Closed-form bounds for a C₂₄H₁₈ hydrocarbon with four hexagons in the Hubbard model

The molecule is C₂₄H₁₈, with the SMILES C=Cc1cccc2c1ccc1cccc(C=Cc3ccccc3)c12. Its 24 carbons, numbered in that order, have one π orbital each, and the 27 bonds are 1–2–…–23, 3–8, 7–24, 11–24, 15–24 and 18–23. The Hamiltonian is H = −t Σ hᵢⱼ + U Σ nᵢ↑nᵢ↓, where hᵢⱼ = Σσ (c†ᵢσ cⱼσ + h.c.) hops along a bond. Here t = 1 and U = 2, so energies are in units of t.

We bracket E₀, the lowest energy of this finite lattice model with 24 π electrons, from the bond graph and its spectrum. Working figures are rounded, while bounds come from interval arithmetic.

Bounds are rounded outwards (lower ones down, upper ones up), and working figures to the nearest. Gaps and percentages come from the printed bounds.

The graph is bipartite, with the 12 atoms 1, 3, 5, 7, 9, 11, 13, 15, 17, 19, 21 and 23 on one sublattice and 12 on the other, so by Lieb's theorem the ground state has spin 0. Its adjacency matrix A has no zero eigenvalues, and the eigenvalues are ±x, where y = x² solves y¹² − 27y¹¹ + 314y¹⁰ − … + 100 = 0. So x = 2.4959, 2.1720, 2.0664, 1.6602, 1.5053, 1.4142, 1.2204, 1 (twice), 0.8955, 0.5255 and 0.4398. Dropping the repulsion gives E₀ ≥ −2Σx ≥ −32.791.

At half filling the repulsion equals Σ(nᵢ − 1)². Give each atom all of its repulsion and half of each hop. Its d neighbours act as one orbital with hopping √d/2, so that star's lowest energy is 0.5 − √(0.25 + d). With one of degree 1, 16 of degree 2 and seven of degree 3, E₀ ≥ −0.6181 − 16×1.0000 − 7×1.3028 = −25.7377.

Langer and Mattis's bound splits H − 12 by spin, into two copies of Tσ + 0.5Σsᵢ(nᵢσ − ½), where Tσ is one spin's hopping and sᵢ = 2nᵢ,−σ − 1 = ±1 is conserved. With s the diagonal matrix of those signs, each is at least −½tr√(A² + 0.25 − 0.5(As + sA)). Changing sign on one sublattice reverses only the last term, so by concavity it can be dropped:
E₀ ≥ 12 − tr√(A² + 0.25) ≈ 12 − 2(2.5455 + 2.2288 + 2.1260 + 1.7339 + 1.5862 + 1.5000 + 1.3189 + 2×1.1180 + 1.0256 + 0.7254 + 0.6659) = −23.3844, and the certified bound is E₀ ≥ −23.385.

From above, the free determinant has double occupancy 1/4 on each atom, so E₀ ≤ 12 − 2Σx ≤ −20.790.

The free determinant Φ can also be mixed with Σ(nᵢ↑ − ½)(nᵢ↓ − ½)Φ. Φ's bond orders pᵢⱼ = (sign A)ᵢⱼ run from 0.423 on 2–3 to 0.900 on 1–2. Before rounding, they have Σp⁴ = 4.5634 over all pairs and Σp³ = 6.6701 over bonds. By Wick's theorem the new state has norm² v = (24 + 2×4.5634)/16 = 2.0704, and lies (32.7904 + 2×6.6701)/(4v) = 5.5703 above Φ. This two-state mixture has about −20.7904 + 2.78515 − √(2.78515² + 4v), and gives E₀ ≤ −22.010.

With the two-state mixture, −23.385 ≤ E₀ ≤ −22.010, a gap of 6.2% of that state's binding energy from separate atoms. Redoing the closed-form constructions at other U gives:

U | E₀ ≥ | ≤ free determinant | ≤ two-state mixture | gap to the best of these
0.25 | −31.335 | −31.290 | −31.313 | 0.070%
0.5 | −29.968 | −29.790 | −29.881 | 0.29%
1 | −27.485 | −26.790 | −27.140 | 1.3%
3 | −20.185 | −14.790 | −17.142 | 18%
4 | −17.648 | −8.790 | −12.399 | 42%